Ground-state phase diagram of the hard-core lattice gas on the square lattice

The infinite square lattice consists of the integer points (x, y), with metric R² = x² + y². Each site has an occupation n = 0 or 1, and H = Σ V nᵢnⱼ − Σ μ nᵢ, counting each pair once, with couplings labelled by symmetry class. No two particles may form a pair of class 1 or 2.

class | R² | example | pairs per site
1 | 1 | (0,0) to (1,0) | 2
2 | 2 | (0,0) to (1,1) | 2
4 | 5 | (0,0) to (2,1) | 4
5 | 8 | (0,0) to (2,2) | 2

Bound the ground-state energy per site, E₀, for all real V₄, V₅ and μ.

With spatial averages θ = ⟨n⟩ and P = ⟨nᵢnⱼ⟩, the energy per site is E = −μθ + 4V₄P₄ + 2V₅P₅. An inequality that holds in every state of a small cluster can be averaged over all the cluster's symmetry images. That makes it a linear constraint on these moments in any configuration, periodic or not. Below, a, b, c, … are the values on a cluster's sites, in order, and brackets give the classes of their pairs.

On the 4-site cluster a (0,0), b (1,0), c (0,1), d (2,2) [ab, ac, bc excluded; bd, cd in class 4; ad in 5], the integer N = a+b+c−d has ⟨N⟩ = 2θ and ⟨N²⟩ = 4θ − 4P₄ − 2P₅, so N(N−1) ≥ 0 gives L₁ = θ − 2P₄ − P₅ ≥ 0.
On the 8-site cluster a (0,0), b (1,0), c (2,0), d (0,1), e (1,1), f (2,1), g (0,2), k (1,2), add these lines, whose means follow the arrows:
  a − (b + c + d + e + f + g + k) → −6θ
  bg + cd + ck + fg → 4P₄
  2cg → 2P₅
  bk + df − (ac + ag) → 0, in a further class 3, with R² = 4
Over 23 allowed states the least sum is −1, so L₂ = 1 − 6θ + 4P₄ + 2P₅ ≥ 0.

These, with the obvious P₄ ≥ 0 and P₅ ≥ 0, enclose a polytope with 4 vertices. As E is linear, its least value at a vertex bounds E₀ from below.

vertex | k with Lₖ = 0 | θ | P₄ | P₅ | E
I | 1 | 0 | 0 | 0 | 0
II | 1, 2 | 1/4 | 1/8 | 0 | (2V₄ − μ)/4
III | 1, 2 | 1/4 | 0 | 1/4 | (2V₅ − μ)/4
IV | 2 | 1/6 | 0 | 0 | −μ/6

Periodic structures realize these:
I: the empty lattice.
II: particles only where 2x + y ≡ 0 mod 4 (4-site cell).
III: particles only at (0,0), with periods (2,0), (0,2) (4-site 2×2 cell).
IV: particles only where 3x + y ≡ 0 mod 6 (6-site cell).

As all 4 are realized, the bound is always exact. A realized vertex is a ground state wherever no adjacent vertex (in brackets) is lower:
I: 2V₄ ≥ μ (II), 2V₅ ≥ μ (III), μ ≤ 0 (IV).
II: μ ≥ 2V₄ (I), V₅ ≥ V₄ (III), μ ≥ 6V₄ (IV).
III: μ ≥ 2V₅ (I), V₄ ≥ V₅ (II), μ ≥ 6V₅ (IV).
IV: μ ≥ 0 (I), 6V₄ ≥ μ (II), 6V₅ ≥ μ (III).

The last table starts from the box in which each moment has its own range, and admits the Lₖ by cluster size. It counts the region's vertices and those that a structure realizes. The searches whose results were kept took 0.1 s, with candidate clusters and inequalities already listed.

inequalities | vertices | realized | relative volume
none | 8 | 1 | 1150
up to 4 sites | 4 | 1 | 96.0
up to 8 sites | 4 | 4 | 1.00